Quantum bond vibrations in a C₁₈H₁₂ skeleton with three six-membered rings and one seven-membered ring

In a Su–Schrieffer–Heeger model without Coulomb terms, 18 π electrons in all, each of spin ½, move on 18 carbon atoms, bonded along 1–2–3–4–5–6–1, 3–10–11–12–13–14–15–16–17–18–8–9–10, 4–7–8, 9–14. The one-electron matrix h has −t on each of the 21 bonds, and each t is the coordinate of its own untruncated oscillator, with the potential (t − 1)²/κ and the quantum ω. In units of an unstrained bond's hopping, κ = 0.6 and ω = 0.1. Enclose the ground energy E, counted from the free oscillators' zero-point energy.

Bounds are rounded outwards (lower ones down, upper ones up), and both terms of a bond's energy are rounded so as to lower it. The tables' gaps come from the printed numbers.

At t = 1, det(x + h) = x¹⁸ − 21x¹⁶ + 180x¹⁴ − 822x¹² − 2x¹¹ + 2186x¹⁰ + 22x⁹ − 3469x⁸ − 88x⁷ + 3224x⁶ + 160x⁵ − 1637x⁴ − 130x³ + 384x² + 36x − 25. The occupied Hückel levels are −2.514, −2.073, −1.791, −1.566, −1.286, −1.134, −1.103, −0.740, −0.246, which before rounding give −24.907. A Lewis structure that doubles 1–2, 3–10, 4–7, 5–6, 8–9, 11–12, 13–14, 15–16, 17–18, at t = 1.6, gives E ≤ −9·2.6 = −23.4.

At any geometry the electrons' energy is at least −tr|X|, with X = h − μ, and tr|X| ≤ tr(A + XA⁻¹X)/2 for every matrix A > 0. That is quadratic in the t's, so H lies above a set of softened harmonic oscillators. For μ = 0 and a diagonal A, each atom adds −A/2. A bond gains −ct², with c the mean of 1/A on its two atoms, and its ground energy is −c/(1 − κc) + (ω/2)(√(1 − κc) − 1).
A = 2.1, as in McClelland's bound, gives E ≥ −18·1.05 − 21(0.6667 + 0.0078) = −33.0645. Better, take A = 2 on the twelve atoms with two bonds and 2.4 on the six atoms with three bonds:
eight bonds of type 2–2: c = 1/2, 1 − κc = 7/10, energy −0.7143 − 0.0082
eight bonds of type 2–3: c = 11/24, 1 − κc = 29/40, energy −0.6322 − 0.0075
five bonds of type 3–3: c = 5/12, 1 − κc = 3/4, energy −0.5556 − 0.0067
So E ≥ −(12·2 + 6·2.4)/2 − 8·0.7225 − 8·0.6397 − 5·0.5623 = −32.9091.

From above, relaxing the bonds to t = 1 + κp, with p the bond order, moves the levels to −3.35, −2.81, −2.46, −2.15, −1.75, −1.56, −1.48, −1.05, −0.45, at an elastic cost of 4.609. From the unrounded levels, that determinant gives E ≤ −29.481, and mixing in states with one phonon and one electron–hole pair gives E ≤ −29.541 (50 ms). The unrounded levels' HOMO–LUMO gap goes from 0.688 to 1.175. The tables give upper minus lower bound relative to the upper bound's gain over Hückel, here 4.634. The choice A = |X|, with μ at the Fermi level, makes the inequality exact at one geometry. At the relaxed one its diagonal is 1.84, 1.81, 2.09, 2.15, 1.79, 1.86, 1.70, 2.11, 2.05, 2.11, 1.78, 1.87, 1.78, 2.11, 1.73, 1.80, 1.80, 1.73. The first two rows are worked above, and each later bound is a separate certificate with a full matrix A.
A | E ≥ | gap
a number | −33.0645 | 76%
by number of bonds | −32.9091 | 73%
|X| with every t ≈ 1.36 | −29.894 | 7.6%
|X| at the relaxed geometry | −29.731 | 4.1%
optimized (90 ms) | −29.726 | 4.0%

At the relaxed geometry the comparison potential touches the true one and is convex, so for classical nuclei that geometry is the global minimum (to 10⁻⁶ in energy). The optimized A leaves frequencies of 0.62 to 0.87 times ω. Against the determinant it loses 0.245, 1.2% of that in the potential's minimum and 98.8% in zero-point energy, while the phonon admixture gains 0.060. Uncertified:
bonds | Hückel p | relaxed t | mean t in the lower bound
1–2 | 0.70 | 1.43 | 1.42
1–6 | 0.62 | 1.36 | 1.36
2–3 | 0.60 | 1.35 | 1.35
3–4 | 0.53 | 1.33 | 1.33
3–10 | 0.45 | 1.26 | 1.26
4–5 | 0.56 | 1.34 | 1.33
4–7 | 0.53 | 1.30 | 1.31
5–6 | 0.71 | 1.43 | 1.43
7–8 | 0.67 | 1.43 | 1.42
8–9 | 0.47 | 1.27 | 1.27
8–18 | 0.47 | 1.25 | 1.25
9–10 | 0.56 | 1.35 | 1.34
9–14 | 0.53 | 1.32 | 1.32
10–11 | 0.59 | 1.35 | 1.35
11–12 | 0.68 | 1.42 | 1.41
12–13 | 0.65 | 1.38 | 1.38
13–14 | 0.61 | 1.39 | 1.38
14–15 | 0.47 | 1.24 | 1.25
15–16, 17–18 | 0.76 | 1.49 | 1.48
16–17 | 0.53 | 1.27 | 1.28

one change | range of relaxed t | E ≥, relaxed A | E ≥, optimized A | E ≤ | gap
ω = 0.03 | as above | −29.557 | −29.556 | −29.500 | 1.2%
ω = 0.3 | as above | −30.228 | −30.198 | −29.644 | 12%
ω = 0.5 | as above | −30.725 | −30.651 | −29.732 | 19%
ω = 1 | as above | −31.967 | −31.722 | −29.906 | 36%
κ = 0.1 | 1.04 to 1.08 | −25.716 | −25.715 | −25.678 | 4.8%
κ = 0.2 | 1.09 to 1.16 | −26.521 | −26.520 | −26.449 | 4.6%
κ = 0.3 | 1.13 to 1.24 | −27.325 | −27.323 | −27.221 | 4.4%
κ = 1.2 | 1.42 to 2.05 | −34.540 | −34.531 | −34.218 | 3.4%
κ = 1.5 | 1.48 to 2.34 | −36.952 | −36.941 | −36.579 | 3.1%